The transverse-field Ising model on an 8-site fragment of the body-centred cubic lattice, at Γ = 4

With Pauli matrices on 8 sites, H = C − Γ Σ Xᵢ and C = Σ J ZᵢZⱼ over 10 bonds:
J = 1 on 1–3, 1–4, 2–3, 2–4, 3–5, 3–6, 4–6, 5–7, 6–7, 6–8
Bound the lowest energy E₀.

Bounds are rounded outwards (lower ones down, upper ones up), and the values g(b) are rounded down before they are summed. Errors come from the printed bounds.

C is least, −10, in 2 configurations, such as {1,2,5,6} down. So −10 − 8×4 = −42 ≤ E₀ ≤ −32, the energy with every X = 1. Give each site half of its bonds' energy, of size at most ½Σ|J|. Xᵢ anticommutes with that, so E₀ ≥ −√(4² + 0.5²) − 4×√(4² + 1²) − √(4² + 1.5²) − 2×√(4² + 2²) ≥ −33.740.

No off-diagonal element is positive, so E₀ ≥ min Hψ/ψ over configurations, for any ψ > 0 (Barta). Take ψ = r^(C/2) with r = 0.885. If flipping site i raises C by 2bᵢ, then Hψ/ψ = Σ g(bᵢ) with g(b) = −b/2 − 4×0.885ᵇ, which is at least −4.454 at b = 4, −4.273 at 3, −4.133 at 2, −4.04 at 1, −4 at 0, −4.02 at −1, −4.108 at −2, −4.271 at −3, −4.521 at −4. The worst configuration at each value of C:
C | configurations | down spins of the worst | Hψ/ψ
−10 | 2 | {1,2,5,6} | 2g(4) + g(3) + 4g(2) + g(1) ≥ −33.753
−8 | 2 | {3,4,7} | g(4) + g(3) + 5g(2) + g(−1) ≥ −33.412
−6 | 10 | {1,2,6} | g(4) + g(3) + 3g(2) + g(1) + g(0) + g(−2) ≥ −33.274
−4 | 24 | {1,2,4,5,6} | g(4) + 3g(2) + g(1) + 2g(0) + g(−3) ≥ −33.164
−2 | 52 | {1,2,5} | 4g(2) + g(1) + g(0) + g(−1) + g(−4) ≥ −33.113
0 | 76 | {4,7} | g(3) + g(2) + 4g(0) + g(−1) + g(−4) ≥ −32.947
2 | 52 | {1,2} | 2g(2) + g(1) + g(0) + g(−1) + 2g(−2) + g(−4) ≥ −33.063
4 | 24 | {1…6} | g(2) + g(1) + 2g(0) + 2g(−2) + g(−3) + g(−4) ≥ −33.181
6 | 10 | {5} | g(2) + g(0) + g(−1) + 3g(−2) + g(−3) + g(−4) ≥ −33.269
8 | 2 | {1…7} | g(1) + 5g(−2) + g(−3) + g(−4) ≥ −33.372
10 | 2 | {} | g(−1) + 4g(−2) + g(−3) + 2g(−4) ≥ −33.765
So Barta's bound is E₀ ≥ −33.765.

The eigenvector certifies −32.65287 ≤ E₀ ≤ −32.65286. It has mean X ≈ 0.98, and weight ≈ 0.030 on the 2 minima of C. Optimized Barta and Rayleigh bounds, with sizes counted after symmetry, and errors from that upper end relative to the 0.65286 that it gains below −32:
  log ψ ∝ C (1 parameter): −33.755 (169%) and −32.6435 (1.4%)
  a weight per bond (8 parameters): −33.678 (157%) and −32.6436 (1.4%)
  + ZᵢZⱼ at distance 2 (18 parameters): −32.778 (19%) and −32.65265 (0.032%)
  + all ZᵢZⱼ (22 parameters): −32.693 (6.1%) and −32.65283 (<0.01%)
  + any function of each bᵢ (27 parameters): −32.666 (2.0%) and −32.65286 (<0.01%)
Minimizing ⟨H⟩ subject only to ⟨O†O⟩ ≥ 0 needs no enumeration. It gives −32.665 (1.9%; 73 moments) with O spanned by 1 and single Paulis, −32.665 (1.9%; 129 moments) with bond ZZ too and −32.65296 (0.015%; 560 moments, 0.3 s) with all bond strings.

The two simple lower bounds at other fields, each retuned:
Γ | anticommutation ≥ | r | Barta ≥ | E₀ ≤
0.25 | −10.24 | 0.451 | −10.36 | −10.11
1 | −13.05 | 0.675 | −13.23 | −11.87
3 | −26.26 | 0.852 | −26.29 | −24.90
10 | −80.72 | 0.9514 | −80.73 | −80.25